Order of two Bloch levels at Γ in an orthorhombic lattice with space group Pma2

A particle in the infinite continuum has H = −∇² + V, with

V = 0.2 C₁ + 0.2 C₂ − 0.2 C₃ − 0.2 C₄
C₁ = cos z
C₂ = sin z
C₃ = cos y cos z
C₄ = sin x sin y sin z

The coordinates are the phases bᵢ·r of the cell's reciprocal basis, so ∇² = ∂x² + 1.5∂y² + 0.5∂z², with energies in units of ħ²b₁²/2m. Reciprocal vectors G = (h, j, l) have integer entries, and |G|² = h² + 1.5j² + 0.5l².

At Bloch vector k = (0, 0, 0), sector A is odd under (x, y, z) → (−x + π, y, z) and (x + π, −y, z). Sector B is even under (−x + π, y, z), and odd under (x + π, −y, z). Bound their lowest levels, E_A and E_B, and Δ = E_B − E_A.

Bounds are rounded outwards (lower ones down, upper ones up). Percentages, and bounds on Δ for this V, come from the printed numbers.

Term by term V ≥ −(0.2×1 + 0.2×1 + 0.2×1 + 0.2×1) = −0.8, and subdividing the cell proves V ≥ v = −0.483.

Sector A has symmetrized waves of kinetic energy 1, 1.5, 1.5, …, of which ten are needed.

function | kinetic energy t | mean square
f₁ = cos x | 1 | 1/2
f₂ = cos x cos z | 1.5 | 1/4
f₃ = cos x sin z | 1.5 | 1/4
f₄ = cos x cos y | 2.5 | 1/4
f₅ = cos x cos y cos z | 3 | 1/8
f₆ = cos x cos 2z | 3 | 1/4
f₇ = cos x sin 2z | 3 | 1/4
f₈ = cos x cos y cos 2z | 4.5 | 1/8
f₉ = sin 2x sin y sin z | 6 | 1/8
f₁₀ = sin 2x sin y sin 2z | 7.5 | 1/8

C₁f₁ = f₂
C₂f₁ = f₃
C₃f₁ = f₅
C₄f₁ = (1/2) f₉
Vf₁ = 0.2 f₂ + 0.2 f₃ − 0.2 f₅ − 0.1 f₉
C₁f₂ = (1/2) f₁ + (1/2) f₆
C₂f₂ = (1/2) f₇
C₃f₂ = (1/2) f₄ + (1/2) f₈
C₄f₂ = (1/4) f₁₀
Vf₂ = 0.1 f₁ − 0.1 f₄ + 0.1 f₆ + 0.1 f₇ − 0.1 f₈ − 0.05 f₁₀

So f₁ has energy θ = 1, and squared couplings (after normalization) w₂ = 0.2²/2 = 0.02, w₃ = 0.2²/2 = 0.02, w₅ = 0.2²/4 = 0.01 and w₉ = 0.1²/4 = 0.0025. Orthogonal to f₁ and f₂, H ≥ t + v ≥ 1.5 − 0.483 = 1.017. So E = 0.845 is a lower bound if the Schur complement of H − E on f₁ and f₂ is nonnegative. Each other function lowers that by at most the product of its couplings over t + v − E, which leaves 1/2 × [[a, b], [b, c]], with
a = 0.155 − 0.02/0.172 − 0.01/1.672 − 0.0025/4.672 ≥ 0.0322
c = 0.3275 − 0.005/1.172 − 0.01/1.672 − 0.0025/3.172 − 0.000625/6.172 ≥ 0.3163
b = 0.1
As a > 0 and ac ≥ b², E_A ≥ 0.845. From above, f₁ + u f₂ has energy (1 + 0.2 u + 0.75 u²)/(1 + 0.5 u²), and u = −0.37 gives E_A ≤ 0.963.

Sector B starts at t = 1, 1.5, 1.5, …, of which 13 are needed.

function | t | mean square
g₁ = sin x | 1 | 1/2
g₂ = sin x sin z | 1.5 | 1/4
g₃ = sin x cos z | 1.5 | 1/4
g₄ = sin y | 1.5 | 1/2
g₅ = sin y sin z | 2 | 1/4
g₆ = sin x cos y cos z | 3 | 1/8
g₇ = sin x sin 2z | 3 | 1/4
g₈ = sin x cos 2z | 3 | 1/4
g₉ = sin y cos 2z | 3.5 | 1/4
g₁₀ = sin x cos y sin 2z | 4.5 | 1/8
g₁₁ = cos 2x sin y | 5.5 | 1/4
g₁₂ = cos 2x sin y sin z | 6 | 1/8
g₁₃ = cos 2x sin y cos 2z | 7.5 | 1/8

C₁g₁ = g₃
C₂g₁ = g₂
C₃g₁ = g₆
C₄g₁ = (1/2) g₅ − (1/2) g₁₂
Vg₁ = 0.2 g₂ + 0.2 g₃ − 0.1 g₅ − 0.2 g₆ + 0.1 g₁₂
C₁g₂ = (1/2) g₇
C₂g₂ = (1/2) g₁ − (1/2) g₈
C₃g₂ = (1/2) g₁₀
C₄g₂ = (1/4) g₄ − (1/4) g₉ − (1/4) g₁₁ + (1/4) g₁₃
Vg₂ = 0.1 g₁ − 0.05 g₄ + 0.1 g₇ − 0.1 g₈ + 0.05 g₉ − 0.1 g₁₀ + 0.05 g₁₁ − 0.05 g₁₃

Here θ = 1, and w₂ = 0.2²/2 = 0.02, w₃ = 0.2²/2 = 0.02, w₅ = 0.1²/2 = 0.005, w₆ = 0.2²/4 = 0.01 and w₁₂ = 0.1²/4 = 0.0025. Keeping g₁ and g₂, with E = 0.84 below 1.5 − 0.483:
a = 0.16 − 0.02/0.177 − 0.005/0.677 − 0.01/1.677 − 0.0025/4.677 ≥ 0.0331
c = 0.33 − 0.0025/0.177 − 0.01/1.677 − 0.00125/2.177 − 0.0025/3.177 − 0.00125/4.177 − 0.000625/6.177 ≥ 0.3081
b = 0.1
As a > 0 and ac ≥ b², E_B ≥ 0.84. From above, g₁ + u g₂ has energy (1 + 0.2 u + 0.75 u²)/(1 + 0.5 u²), and u = −0.37 gives E_B ≤ 0.963.

So far −0.123 ≤ Δ ≤ 0.118, which leaves the order open. Now let P project on a sector's n functions of least kinetic energy, listed above or not. Ritz's upper bound ignores the rest. Schur's lower bound keeps the couplings to them, but lowers V to −0.483 among them. Aronszajn's lowers W = V + 0.483 ≥ 0 to WP(PWP)⁻¹PW, and also bounds the second level, which Temple's inequality needs.

sector | n | Ritz (upper) | Schur | Aronszajn | Temple | (upper − best lower)/splitting | time
A | 1 | 1.00 | 0.80 | 0.84 | −2.09 | 2876% | 3 ms
A | 3 | 0.9299 | 0.9216 | 0.9219 | 0.9026 | 144% | 3 ms
A | 8 | 0.92391 | 0.92305 | 0.92307 | 0.91771 | 15% | 3 ms
A | 18 | 0.923166 | 0.923135 | 0.923135 | 0.922828 | 0.56% | 4 ms
A | 41 | 0.92313804 | 0.92313772 | 0.92313772 | 0.92313204 | 0.0058% | 6 ms
A | 97 | 0.92313774 | 0.92313773 | 0.92313773 | 0.92313773 | 0.00018% | 17 ms
B | 1 | 1.00 | 0.80 | 0.83 | −2.39 | 3056% | 3 ms
B | 4 | 0.930 | 0.912 | 0.913 | 0.880 | 306% | 3 ms
B | 11 | 0.9187 | 0.9174 | 0.9174 | 0.9098 | 23% | 4 ms
B | 25 | 0.917611 | 0.917571 | 0.917572 | 0.917090 | 0.70% | 5 ms
B | 57 | 0.91757458 | 0.91757420 | 0.91757421 | 0.91756639 | 0.0067% | 8 ms
B | 128 | 0.91757423 | 0.91757422 | 0.91757422 | 0.91757422 | 0.00018% | 25 ms

Hence −0.00556352 ≤ Δ ≤ −0.00556350, and B is lower. Among all the levels at this k (uncertified), E_A is band 5 and E_B is band 4.

First-order perturbation theory gives Δ = 0, missing the splitting. Second order gives 1 − 0.04/0.5 − 0.01/2 − 0.0025/5 ≈ 0.9145 for A, which is provably too low, by about 155% of |Δ|. For B it gives 1 − 0.04/0.5 − 0.005/1 − 0.01/2 − 0.0025/5 ≈ 0.9095, which is provably too low, by about 145% of |Δ|.

With λV in place of V, the two unrounded second-order sums predict Δ ≈ −0.005 λ².

λ | predicted | certified Δ
−1 | −0.00500 | [−0.00557, −0.00556]
0.25 | −0.000313 | [−0.000316, −0.000315]
0.5 | −0.00125 | [−0.00130, −0.00129]
1 | −0.00500 | [−0.00557, −0.00556]
2 | −0.0200 | [−0.0237, −0.0236]
4 | −0.0800 | [−0.0838, −0.0837]